Building the Kantorovich potential of five electrons on 10 sites of a honeycomb lattice

A finite lattice model has five electrons, at most one per site. Along two unit vectors at 60°, the sites are A (1,0), B (0,1), C (2,1), D (0,2), E (1,2), F (3,2), G (1,3), H (2,3), J (0,5), K (1,5). The Coulomb pair energy 60/r is rounded to w = 60, 35, 30, 23, 20, 17, 17, 15, 13, 12 at squared distances r² = 1, 3, 4, 7, 9, 12, 13, 16, 21, 25. The mean occupations are ρ = A 0.7, B 0.5, C 0.7, D 0.5, E 0.5, F 0.6, G 0.4, H 0.5, J 0.3, K 0.3. A plan is a mixture of configurations (lists of occupied sites) with these means, and V is the least mean repulsion of any plan. No quantum state with these occupations has less.

The pair energies are
   B  C  D  E  F  G  H  J  K
A 60 35 35 30 17 20 17 13 12
B    30 60 35 17 23 17 15 13
C       35 60 35 35 30 17 17
D          60 20 35 23 20 17
E             30 60 35 23 20
F                35 60 20 23
G                   60 35 30
H                      30 35
J                         60

Given any potential u on the sites, call a configuration's repulsion minus its sum of u its net energy. If c is the lowest of the 252 net energies, averaging gives V ≥ c + Σ u_i ρ_i. Start from the Hartree potential Σ_{j≠i} w_ij ρ_j, rounded: u = A 121, B 147, C 147, D 158, E 183, F 127, G 168, H 150, J 109, K 107. The lowest is BEFGK, with c = 286 − 147 − 183 − 127 − 168 − 107 = −446, so V ≥ −446 + 714.8 = 268.8.

If every lowest configuration has at most k electrons in a set S, but ρ(S) > k, raising u on S by δ gains δ(ρ(S) − k), until a fuller configuration ties. Each step scans many sets for an S with a large gain. It lists the configurations that are lowest, then one that ties with them soonest and its present net energy.
1. S = ABCDEFGH has ρ = 4.4 but gets 4 from BEFGK. BCDFG has 5 there, at 325 − 147 − 147 − 158 − 127 − 168 = −422, so δ = 24. Now u = (145, 171, 171, 182, 207, 151, 192, 174, 109, 107), c = −542, V ≥ 278.4.
2. S = AFHJK has ρ = 2.4 but gets at most 2 from BCDFG, BCDGH, BEFGK. ADFGK has 3 there, at 244 − 145 − 182 − 151 − 192 − 107 = −533, so δ = 9. Now u = (154, 171, 171, 182, 207, 160, 192, 183, 118, 116), c = −560, V ≥ 282.
3. S = ABC has ρ = 1.9 but gets 1 from ADFGK, BEFGK. ABEHJ has 2 there, at 275 − 154 − 171 − 207 − 183 − 118 = −558, so δ = 2. Now u = (156, 173, 173, 182, 207, 160, 192, 183, 118, 116), c = −562, V ≥ 283.8.
4. S = ABCFJK has ρ = 3.1 but gets 3 from ABEHJ, ADFGK, BCEHJ, BEFGK. BCFGK has 4 there, at 258 − 173 − 173 − 160 − 192 − 116 = −556, so δ = 6. Now u = (162, 179, 179, 182, 207, 166, 192, 183, 124, 122), c = −580, V ≥ 284.4.
5. S = ACEF has ρ = 2.5 but gets 2 from ABEHJ, ADFGK, BCEHJ, BCFGK, BEFGK. ABEFG has 3 there, at 327 − 162 − 179 − 207 − 166 − 192 = −579, so δ = 1. Now u = (163, 179, 180, 182, 208, 167, 192, 183, 124, 122), c = −582, V ≥ 284.9.
6. S = ACFHJK has ρ = 3.1 but gets at most 3 from ABEFG, ABEFH, ABEFK, ABEHJ, ACDFG, ADFGK, BCEHJ, BCFGK, BEFGK. ACDHJ has 4 there, at 255 − 163 − 180 − 182 − 183 − 124 = −577, so δ = 5. Now u = (168, 179, 185, 182, 208, 172, 192, 188, 129, 127), c = −597, V ≥ 285.4.
7. S = CDEFHK has ρ = 3.1 but gets at most 3 from ABEFH, ABEFK, ABEHJ, ACDFG, ACDHJ, ADFGK, BCEHJ, BCFGK. BCEHK has 4 there, at 292 − 179 − 185 − 208 − 188 − 127 = −595, so δ = 2. Now u = (168, 179, 187, 184, 210, 174, 192, 190, 129, 129), c = −603, V ≥ 285.6.

The lowest configurations can now be mixed into ρ, and such a plan attains the bound:
probability | configuration | repulsion | sum of u
0.3 | ACDFG | 35 + 35 + 17 + 20 + 35 + 35 + 35 + 20 + 35 + 35 = 302 | 905
0.2 | BCEHJ | 30 + 35 + 17 + 15 + 60 + 30 + 17 + 35 + 23 + 30 = 292 | 895
0.1 | ABEFH | 60 + 30 + 17 + 17 + 35 + 17 + 17 + 30 + 35 + 60 = 318 | 921
0.1 | ABEFK | 60 + 30 + 17 + 12 + 35 + 17 + 13 + 30 + 20 + 23 = 257 | 860
0.1 | ACDHJ | 35 + 35 + 17 + 13 + 35 + 30 + 17 + 23 + 20 + 30 = 255 | 858
0.1 | ADFGK | 35 + 17 + 20 + 12 + 20 + 35 + 17 + 35 + 23 + 30 = 244 | 847
0.1 | BCEHK | 30 + 35 + 17 + 13 + 60 + 30 + 17 + 35 + 20 + 35 = 292 | 895
Hence V = 0.3·302 + 0.2·292 + 0.1·318 + 0.1·257 + 0.1·255 + 0.1·244 + 0.1·292 = 285.6, which is 71.62 below the mean field, Σ_{i<j} w_ij ρ_i ρ_j = 357.22. Relative to that 71.62, the gap was 23% initially, 5.0% after step 2, 1.7% after step 4 and 0.28% after step 6.

Since c doesn't depend on ρ, the same u is a tangent bound for every other density:
charge moved | tangent bound | exact | an optimal plan
0.1 from A to D | 285.6 + 0.1·16 = 287.2 | 288.5 | 0.3 ACDFG + 0.3 BCEHJ + 0.1 ABEFH + 0.1 ADEFK + 0.1 ADFGK + 0.1 BCDHK
0.2 from D to C | 285.6 + 0.2·3 = 286.2 | 289.4 | 0.2 ACDFG + 0.2 ACEHJ + 0.1 ABCFG + 0.1 ABEFH + 0.1 ACDHJ + 0.1 BCEFK + 0.1 BCEHK + 0.1 BCFGK
0.3 from C to J | 285.6 − 0.3·58 = 268.2 | 269 | 0.3 ADFGK + 0.2 BCEHJ + 0.1 ABEFJ + 0.1 ABEHJ + 0.1 ACDFG + 0.1 ACDHJ + 0.1 BEFHJ
0.6 from F to G | 285.6 + 0.6·18 = 296.4 | 317.4 | 0.2 ABEGH + 0.2 ACDGH + 0.2 ACDGJ + 0.2 BCEGK + 0.1 ACDGK + 0.1 BEGHJ